Temple's bound for H₅⁴⁺ as a piece of the square lattice

Nuclei 1–5, each of charge 1, are fixed in the xy plane at (0,0), (0,1), (0,2), (1,2) and (2,2), in units of 2. An electron in ℝ³, at distances r₁, …, r₅ from them, has H = −½Δ − 1/r₁ − … − 1/r₅ in atomic units. We enclose its ground energy E from a trial function's mean ⟨H⟩ and variance σ².

Bounds are rounded outwards (lower ones down, upper ones up), and gaps come from the printed numbers. Each basis's ⟨H⟩ and Eckart's numerator are rounded up, and ρ and Eckart's denominator down.

The point group C₂v makes the sites within {1,5} and {2,4} equivalent. The distances, which the sums use unrounded, are
site | to 1 | to 2 | to 3 | to 4 | to 5 | others' charge/distance, summed | ⟨H⟩ in its 1s orbital
1 | 0 | 2 | 4 | 4.47 | 5.66 | 1.15 | −1.62
2 | 2 | 0 | 2 | 2.83 | 4.47 | 1.58 | −2.02
3 | 4 | 2 | 0 | 2 | 4 | 1.50 | −1.94

The ground state has no node, so the group leaves it unchanged, and all trial functions below are invariant too. If ρ is at most the next level of that symmetry, then ⟨(H−E)(H−ρ)⟩ ≥ 0, so E ≥ ⟨H⟩ − σ²/(ρ − ⟨H⟩) once ⟨H⟩ < ρ. Birman–Schwinger with N Sturmian shells on each of the 5 sites and a bounded tail certifies these floors under the first three such levels:
N | lowest | second | third | time
2 | −2.91 | −2.76 | −2.62 | 20 ms
4 | −2.31 | −1.90 | −1.63 | 20 ms
6 | −2.25 | −1.76 | −1.43 | 50 ms
8 | −2.24 | −1.73 | −1.39 | 90 ms
12 | −2.23 | −1.72 | −1.37 | 1.2 s
14 | −2.226 | −1.715 | −1.367 | 3.3 s
So take ρ = −1.72.

As a first trial function u, add up
−e^(−0.12rᵢ²) + e^(−0.6rᵢ²) + 2e^(−4rᵢ²) for i = 1,5;
2e^(−0.12rᵢ²) + 10e^(−0.6rᵢ²) + 6e^(−4rᵢ²) for i = 2,4;
−e^(−0.12r₃²) + 9e^(−0.6r₃²) + 6e^(−4r₃²).
With T = −½Δ and V = T − H, normalized u has ⟨T⟩ = 0.618, ⟨V⟩ = 2.812, ‖Tu‖² = 1.334, 2⟨Tu,Vu⟩ = 5.300 and ⟨V²⟩ = 9.148. So ⟨H⟩ is in [−2.194, −2.193] and σ² = ‖Hu‖² − ⟨H⟩² ≈ 1.334 − 5.300 + 9.148 − 4.813, from unrounded integrals, is at most 0.369, which gives E ≥ −2.194 − 0.369/0.473 ≥ −2.98.

Now give each site Gaussians with exponents 0.03×2.5ʲ, j = 0–31 for s, 1–10 for p, 1–6 for d and 2–4 for f, and keep their combinations of that symmetry; the interval integrals take 5.8 s. Temple uses the Ritz vector, and Lehmann's bound is Temple's maximized over the basis, which grows in j or in angular momentum, whichever gives the smaller σ². The split is the percentage of σ² within 0.1 of a site, from 0.1 to 1, and beyond 1 (uncertified).
basis | size | ⟨H⟩ | σ² ≤ | split | Temple | Lehmann | its gap/(−E)
s, j≤3 | 12 | −2.156 | 0.453 | 35/53/12 | −3.20 | −3.08 | 42%
s, j≤6 | 21 | −2.204 | 0.275 | 75/18/7 | −2.78 | −2.69 | 22%
s, j≤10 | 33 | −2.205 | 0.0819 | 57/20/23 | −2.38 | −2.36 | 7.0%
s, j≤15 | 48 | −2.2055 | 0.0402 | 13/39/48 | −2.289 | −2.276 | 3.2%
sp, j≤15 | 98 | −2.2230 | 0.00887 | 55/22/23 | −2.241 | −2.240 | 0.76%
sp, j≤20 | 113 | −2.22303 | 0.00459 | 13/42/45 | −2.2322 | −2.2309 | 0.35%
spd, j≤20 | 161 | −2.22384 | 0.000650 | 74/9/17 | −2.2252 | −2.2251 | 0.057%
spd, j≤25 | 176 | −2.223848 | 0.000224 | 26/26/48 | −2.22430 | −2.22422 | 0.017%
spdf, j≤25 | 206 | −2.223866 | 8.78×10⁻⁵ | 64/18/18 | −2.22405 | −2.22401 | 0.0065%
spdf, j≤31 | 224 | −2.2238667 | 4.18×10⁻⁵ | 24/38/38 | −2.223950 | −2.223919 | 0.0024%
In the last row Temple's bound is 4.18×10⁻⁵/0.504 ≈ 8.3×10⁻⁵ under ⟨H⟩, and beats the Sturmian floor −2.226.

Raising the top exponent from 7.3 to 286 divides σ² by 3.4 and lifts Temple's bound by 0.40, while the unrounded ⟨H⟩ moves by 0.001. A missing cusp costs variance in proportion to (charge × ψ)² at the site. The best ψ has |ψ| = 0.086 at {1,5}, |ψ| = 0.37 at {2,4} and |ψ| = 0.38 at {3}, which, counting every site, predicts shares of 4%, 63% and 33% (rounded to total 100%); within 0.1 of the sites, the row s, j≤6 has 4%, 64% and 32%.

Leaving out some of the 224 functions moves the two unrounded bounds as follows:
left out | ⟨H⟩ rises by | Lehmann falls by
j>10 | 5.9×10⁻⁶ | 0.084
exponents up to 0.075 | 1.2×10⁻⁶ | 3.7×10⁻⁶
p | 0.0010 | 0.0092
d | 0.00060 | 0.0045
f | 1.8×10⁻⁵ | 0.00021
those on {1,5} | 0.0016 | 0.0013
those on {2,4} | 0.035 | 0.12
those on {3} | 0.014 | 0.0093

The second level's floor from N = 2, −2.76, is under E itself and can't serve as ρ. With ρ = −1.9 from N = 4, Temple's last gap would be 0.00013 in place of 8.3×10⁻⁵. Ignoring symmetry, ρ couldn't exceed the first excited level, about −1.924 (uncertified), which would widen the gap at least 1.6-fold. Lehmann's method with two levels under ρ = −1.37 gives E ≥ −2.223898. Its floor for the second level of this symmetry, with the second Ritz value, puts that level in [−1.711449, −1.711397], which is [0.512417, 0.512501] above E. By Eckart's inequality, at most (⟨H⟩ − E)/(ρ − E) ≤ 3.2×10⁻⁵/0.503 ≤ 6.4×10⁻⁵ of the last Ritz vector's squared norm lies outside the true state. Altogether −2.223898 ≤ E ≤ −2.2238667.